Casimir bounds for spins 5/2 on a centred cube with capped faces and no cube edges

All 15 sites have spin s = 5/2. H = Σ J Sᵢ·Sⱼ over 32 bonds:
J = 2 on 1–15, 2–10, 2–11, 2–13, 2–15, 3–9, 3–12, 3–13, 3–15, 4–15, 5–9, 5–11, 5–14, 5–15, 6–15, 7–15, 8–10, 8–12, 8–14, 8–15
J = 1 on 1–9, 1–11, 1–13, 4–10, 4–12, 4–13, 6–10, 6–11, 6–14, 7–9, 7–12, 7–14
Bound E₀, the lowest of its 4.7×10¹¹ energies, by splitting H into solvable pieces.

Bounds are rounded outwards (lower ones down, upper ones up). Gaps, the slack and its shares come from the printed numbers.

If H is a sum of pieces, E₀ is at least the sum of their lowest eigenvalues. S(A) sums the spins on the sites A, so S(A)² = Σ s(s+1) + 2Σ Sᵢ·Sⱼ. Two such spins of sizes a and b, coupled to c (written a ⊗ b → c), have S(A)·S(B) = [c(c+1) − a(a+1) − b(b+1)]/2. Images are under the 24 symmetries generated by (3 5)(4 6)(11 13)(12 14), (2 3)(6 7)(9 11)(10 12) and (1 4)(2 3)(5 8)(6 7)(9 10)(11 12).

Minimizing each bond, E₀ ≥ −12×(5/2)×(5/2 + 1) − 20×2×(5/2)×(5/2 + 1) = −455. That would need S₁₅·S(1…8) = −8×8.75 = −70, below its minimum −52.5.

A star is a site with some of its neighbours. A linear program shares the couplings among stars:
  2 S₁₅·S(1…8) ≥ −2×(5/2)×(20 + 1) = −105
  S₉·S(1,3,5,7) ≥ −(5/2)×(10 + 1) = −27.5 [6 images]
  S₂·S(10,11,13) ≥ −(5/2)×(15/2 + 1) = −21.25; likewise S₃·S(9,12,13), S₅·S(9,11,14) and S₈·S(10,12,14)
Pairs in several pieces get their full J: 2×1 = 2 on 2–10 (and pairs equivalent by symmetry). So E₀ ≥ −105 − 6×27.5 − 4×21.25 = −355. Bicliques such as S(9,15)·S(1,3,5,7) gain nothing.

Any state's mean energy bounds E₀ from above. A collinear state with 9…15 down satisfies every bond and gives −20×12.5 − 12×6.25 = −325. In a coupled state Sᵢ acts as gᵢS(A) (projection theorem), with g = 1 at first. Joining A to B adds the energy K times the product S(A)·S(B), where K = Σ J gᵢgⱼ over the bonds between them:
  Align S(1,2,4…8) to 35/2: g = 1/7.
  Align S(9,12,13,15) to 10: g = 1/4.
  Align S(10,11,14) to 15/2: g = 1/3.
  S(1,2,4…8) with S(10,11,14), 35/2 ⊗ 15/2 → 10: product (110 − 323.75 − 63.75)/2 = −138.75, K = 6×1×(1/7)×(1/3) + 6×2×(1/7)×(1/3) = 6/7, energy −1665/14; g scales by (323.75 − 138.75)/110 = 37/22 and −15/22.
  S(1,2,4…8,10,11,14) with S₃, 10 ⊗ 5/2 → 25/2: product (168.75 − 110 − 8.75)/2 = 25, K = 0, energy 0; g scales by (110 + 25)/168.75 = 4/5 and 1/5.
  S(1…8,10,11,14) with S(9,12,13,15), 25/2 ⊗ 10 → 5/2: product (8.75 − 168.75 − 110)/2 = −135, K = 6×1×(74/385)×(1/4) + 10×2×(74/385)×(1/4) + 4×2×(1/5)×(1/4) = 127/77, energy −17145/77.
So E₀ ≤ −1665/14 − 17145/77 = −7515/22, with S = 5/2.

method | certified E₀ | relative gap to −347.62
32 bonds | ≥ −455.00 | 31%
+ 401 stars | ≥ −355.00 | 2.1%
+ 90 bicliques | ≥ −355.00 | 2.1%
+ mixtures of S(A)², S(B)², S(A)·S(B) on pairs, ≤ 6 connected sites, stars or bicliques (0.1 s) | ≥ −355.00 | 2.1%
SDP, ⟨O†O⟩ ≥ 0 for O linear in the spins (13 moments, <0.1 s) | ≥ −455.01 | 31%
SDP, O quadratic (351 moments, 0.3 s) | ≥ −347.85 | 0.066%
collinear | ≤ −325.00 | 6.5%
coupled | ≤ −341.59 | 1.7%
matrix-product state (80 multiplets kept, S = 5/2, 6 s) | ≤ −347.62 | 0

Uncertified ⟨Sᵢ·Sⱼ⟩, averaged over images, in the matrix-product state (coupled state in brackets): −6.66 (−6.55) on 1–9, −6.56 (−6.49) on 1–15, −6.82 (−6.61) on 2–10, −6.42 (−6.55) on 2–15. The last split's slack, −347.62 + 355 = 7.38, divides among its pieces by how far their means in that state (from unrounded correlations) exceed their minima:
piece | mean | minimum | share with images
S₉·S(1,3,5,7) | −26.973 | −27.5 | 43%
S₂·S(10,11,13) | −20.47 | −21.25 | 42%
2 S₁₅·S(1…8) | −103.9 | −105 | 15%